Grand potential of free fermions on the pyrochlore lattice with two types of bond at T = 1

The infinite pyrochlore lattice has sites A, B, C and D in each cell (r₁,r₂,r₃). With a bare letter meaning cell 0, the bonds of type 1 are the translates of A–B, A–C, A–D, B–C, B–D and C–D; those of type 2 are the translates of A–B(−1,0,0), A–C(0,−1,0), A–D(0,0,−1), B–C(1,−1,0), B–D(1,0,−1) and C–D(0,1,−1). Spinless fermions hop with the one-particle matrix h, whose elements are −2 on type 1 and −1 on type 2, at zero chemical potential. With Boltzmann's constant 1, bound W = −T ln 2 − Ω, where Ω is the grand potential per site.

Bounds are rounded outwards (lower ones down, upper ones up), and the gaps between them come from the printed numbers.

Over h's eigenvalues ε, Ω = ⟨ε⟩/2 − T⟨ln 2cosh(ε/2T)⟩. So W is the mean of g(x) = ln cosh((1/2)√x) over the spectrum of x = h². As a sum of T ln(1 + x/ν²) over Matsubara frequencies ν, g has derivatives of alternating sign. The largest absolute row sum of h is 9, so x ≤ 81.

Summing the squares in a row of hᵏ gives the diagonal of h²ᵏ.
h²: 3×2² + 3×1² = 15; h⁴: 15² + 3×8² + 21×2² = 501; h⁶: 3×68² + 54² + 3×31² + 18×12² + 6×6² + 21×4² + 21×2² = 22899; h⁸: 501² + 3×416² + 3×188² + 12×120² + 6×116² + 6×56² + 6×48² + 12×44² + 3×40² + 6×24² + 12×20² + 3×16² + 24×8² + 54×4² = 1201833.

For k = 0, 1, …, the moments mₖ = ⟨xᵏ⟩ begin 1, 15, 501, 22899, 1201833, 68409495, 4129589661, 260763768315. The means of (81 − x)xᵏ begin 66, 714, 17682, 652986, 28938978, 1411579434.

A Gauss, Radau or Lobatto rule replaces the spectrum by a few weighted nodes with the same moments up to order K, fixing none, one or both ends of x's range as nodes. The others are the roots of a polynomial that is orthogonal under the weight which vanishes at those ends. The rule integrates a Hermite interpolant of g, whose remainder has one sign, so rules with a node at 0 give lower bounds and the others upper bounds.
K = 1: Lobatto gives (22/27) g(0) + (5/27) g(81), so W ≥ 0.704.
   Gauss gives g(15), so W ≤ 1.264.
K = 2: Radau gives (92/167) g(0) + (75/167) g(167/5), so W ≥ 0.987.
   Radau gives (363/386) g(119/11) + (23/386) g(81) ≈ 0.929 + 0.227, so W ≤ 1.156.
K = 3: Lobatto gives 0.4589 g(0) + 0.5127 g(421/17) + 0.02844 g(81) ≈ 0 + 0.924 + 0.108, so W ≥ 1.032.
   Gauss, from the roots of 23x² − 1282x + 7707, gives 0.8062 g(6.855) + 0.1938 g(48.88) ≈ 0.5533 + 0.5433, so W ≤ 1.097.
K = 4: Radau, from the roots of 2569x² − 182086x + 2159837, gives 0.33133 g(0) + 0.54775 g(15.06) + 0.12092 g(55.82) ≈ 0 + 0.694 + 0.368, so W ≥ 1.062.
   Radau, from the roots of 1141x² − 52903x + 266630, gives 0.7497 g(5.754) + 0.2374 g(40.61) + 0.01290 g(81) ≈ 0.4447 + 0.5923 + 0.0491, so W ≤ 1.087.
K = 5: Lobatto, from the roots of 53326x² − 3165393x + 29620935, gives 0.2658 g(0) + 0.56265 g(11.64) + 0.16355 g(47.72) + 0.0079797 g(81) ≈ 0 + 0.588 + 0.452 + 0.030, so W ≥ 1.070.
   Gauss, from the roots of 22363x³ − 2178657x² + 51888489x − 198910515, gives 0.6770 g(4.726) + 0.25875 g(30.041) + 0.06429 g(62.66) ≈ 0.3395 + 0.5308 + 0.2099, so W ≤ 1.081.

Gaps are relative to the last row's midpoint, W ≈ 1.07, and some odd K are skipped.
K | W ≥ | W ≤ | gap/W
6 | 1.0734 | 1.0778 | 0.41%
7 | 1.0740 | 1.0758 | 0.17%
8 | 1.07431 | 1.07501 | 0.065%
10 | 1.07445 | 1.07457 | 0.011%
12 | 1.074514 | 1.074536 | 0.0021%
14 | 1.0745273 | 1.0745313 | 0.00037%
These rules and 14 exact moments took 0.6 s. The high-temperature series begins 15/8 − 167/64 + 7633/960 − 2270129/71680 ≈ −24.45, with growing terms. At K = 8, knowing only x ≤ 162 gives W ≤ 1.07546, and having no ceiling W ≤ 1.07580, which multiply the gap by 1.6 and 2.1.

Now reverse the hopping's sign on the bond B–D and its translates.
At A and C, h²: 3×2² + 3×1² = 15; h⁴: 15² + 8² + 21×2² = 373; h⁶: 2×52² + 36² + 3×31² + 22² + 4×12² + 4×6² + 35×4² + 23×2² = 11443.
At B and D, h²: 3×2² + 3×1² = 15; h⁴: 15² + 8² + 21×2² = 373; h⁶: 2×52² + 36² + 3×31² + 2×12² + 10² + 2×6² + 37×4² + 25×2² = 10739.
The moments become 1, 15, 373, 11091, 364841, 12989655, …, first differing at m₂. With the same K for both models, it takes K = 3 to prove that this lowers Ω, by W ≥ 1.106 against the old bound, W ≤ 1.097.